An acceptor in a spherical valence band

The Luttinger parameters are γ₁ = 1 and γ₂ = γ₃ = 0.35. With spin-3/2 matrices J, in effective atomic units, H = 0.9375p² − 0.35(p·J)² − 1/r. Enclose E, the second level with total angular momentum F = 7/2 and even parity, in the 3D continuum.

Bounds are rounded outwards (lower ones down, upper ones up), and each ε up to which W ≥ 0 is proved is rounded down. Gaps and percentages come from the printed numbers.

The bands' inverse masses are 0.3 and 1.7. The kinetic energy is ½p·Gp for a 12×12 matrix G, whose symmetric choice has eigenvalues −0.4 (×4), 1.35 (×6) and 2.75 (×2). The momenta commute, so 0.7iε_abc J_c can be added to G_ab for free, which makes them 0.3 (×10) and 4.5 (×2).

The kinetic energy is at least 0.15p², and the sector's second Coulomb level has n = 4, so E ≥ −1/(2·0.3·4²) ≥ −0.10417.

To prove E ≥ ε, show that H − ε has at most one negative eigenvalue. For a share t of the kinetic energy, write H − ε = [t(p² + λ²)/2 − 1/r] + W. The bracket is diagonal in the Sturmians, which are Coulomb functions with the common exponent λ and ⟨1/r⟩ = 1. Its entries are tλn − 1, with n = radial nodes + ℓ + 1, so only the first few are negative. W is a sum of squares ‖Xψ‖². Projecting each Xψ on a few Sturmians can only lower it, and leaves a finite matrix (Bazley–Fox).

Take t = 0.29, λ = 0.7 and ε = −0.07106, so that W = ½p·(G − 0.29)p + 0.00001. Drop the last term, which is positive. Let c₁ to c₈ be ψ's coefficients on (nℓ) = 3d, 4d, 5d, 5g, 6d, 6g, 7d, 7g. The bracket is nonnegative on all others, and on these it gives
  −0.391c₁² − 0.188c₂² + 0.015c₃² + 0.015c₄² + 0.218c₅² + 0.218c₆² + 0.421c₇² + 0.421c₈².
Projected on n ≤ 6, the term in p·(G − t)p adds
  0.9476(c₁ + 0.3843c₂ − 0.06390c₃ + 0.9462c₄ − 0.1252c₅ + 0.3591c₆ − 0.06261c₇ + 0.1403c₈)²
  + 1.049(c₂ + 0.4015c₃ − 0.04933c₄ − 0.3258c₅ + 0.9342c₆ − 0.1629c₇ + 0.3652c₈)²
  + 0.9570(c₃ − (5√5/91)c₄ + 0.003838c₅ − 7.305e-4 c₆ − 0.4057c₇ + 0.9094c₈)²
  + 0.02631(c₄ + 0.2091c₆ − 0.04568c₈)²
  + 0.008983(c₅ − (10√3/91)c₆ + (2/3)c₇ − (5√66/91)c₈)²
  + 0.01972(c₆ + (√22/11)c₈)²
  + 0.003500(c₇)²
  + 0.01565(c₈)².
The sum has the diagonal 0.557, 1.00, 1.14, 0.907, 0.353, 1.28, 0.618, 1.39. Eliminating c₈ down to c₁ gives the pivots 1.39, 0.487, 1.15, 0.249, 0.837, 0.309, 0.0045, −0.362. With only one negative pivot, E ≥ −0.07106.

Now every square is projected on n ≤ N + 1. The upper bound is Rayleigh–Ritz's on n ≤ N, with its own λ, and both are checked in interval arithmetic.
N | functions | λ | t | lower | upper | gap/binding | seconds, given λ
4 | 2 | 0.7 | 0.29 | −0.0711 | −0.025 | 0.68 | 0.1
5 | 4 | 0.65 | 0.298 | −0.0703 | −0.032 | 0.57 | 0.1
7 | 8 | 0.65 | 0.298 | −0.06780 | −0.06707 | 0.011 | 0.1
9 | 12 | 0.65 | 0.298 | −0.067625 | −0.067537 | 0.0013 | 0.2
12 | 18 | 0.65 | 0.298 | −0.0675959 | −0.0675888 | 1.1e-4 | 0.2
16 | 26 | 1 | 0.13 | −0.06759156 | −0.06759097 | 8.7e-6 | 0.2
22 | 38 | 1 | 0.13 | −0.067591135 | −0.067591101 | 5.0e-7 | 0.2
The binding energy obeys 0.067591101 ≤ −E ≤ 0.067591135, and relative gaps use its lower end. The earlier lower bounds fall short of the best upper one by 54% (heaviest mass) and 5.1% (the worked projection).

At N = 12 and λ = 0.65, a small t leaves more Sturmians with tλn < 1, and a large t makes W ≥ 0 fail sooner:
t | 1/(tλ) | W ≥ 0 is proved up to ε = | lower
0.03 | 51.3 | −0.00634 | none found
0.07 | 22.0 | −0.01479 | none found
0.2 | 7.69 | −0.04225 | −0.067621
0.29 | 5.31 | −0.06127 | −0.0675974
0.298 | 5.16 | −0.06296 | −0.0675959

The best Ritz function's moments (uncertified) are ⟨1/r⟩ ≈ 0.135, ⟨r⟩ ≈ 9.62 and ⟨p²⟩ ≈ 0.425. The weights of ℓ = 2 and 4 are 0.5432 and 0.4568.

Other levels, bounded the same way:
sector | level | lower | upper | level − E ≥ | ≤
F = 3/2, even | 1 | −0.928512 | −0.928480 | −0.860921 | −0.860888
F = 3/2, odd | 1 | −0.383635 | −0.383605 | −0.316044 | −0.316013
F = 5/2, odd | 1 | −0.230277 | −0.230276 | −0.162686 | −0.162684
F = 7/2, even | 1 | −0.109081 | −0.109078 | −0.041490 | −0.041486

Varying a factor on γ₂ and γ₃:
factor | binding at least | at most
0.3 | 0.032054 | 0.032056
0.6 | 0.038666 | 0.038669
0.9 | 0.055928 | 0.055929
1 | 0.067591 | 0.067592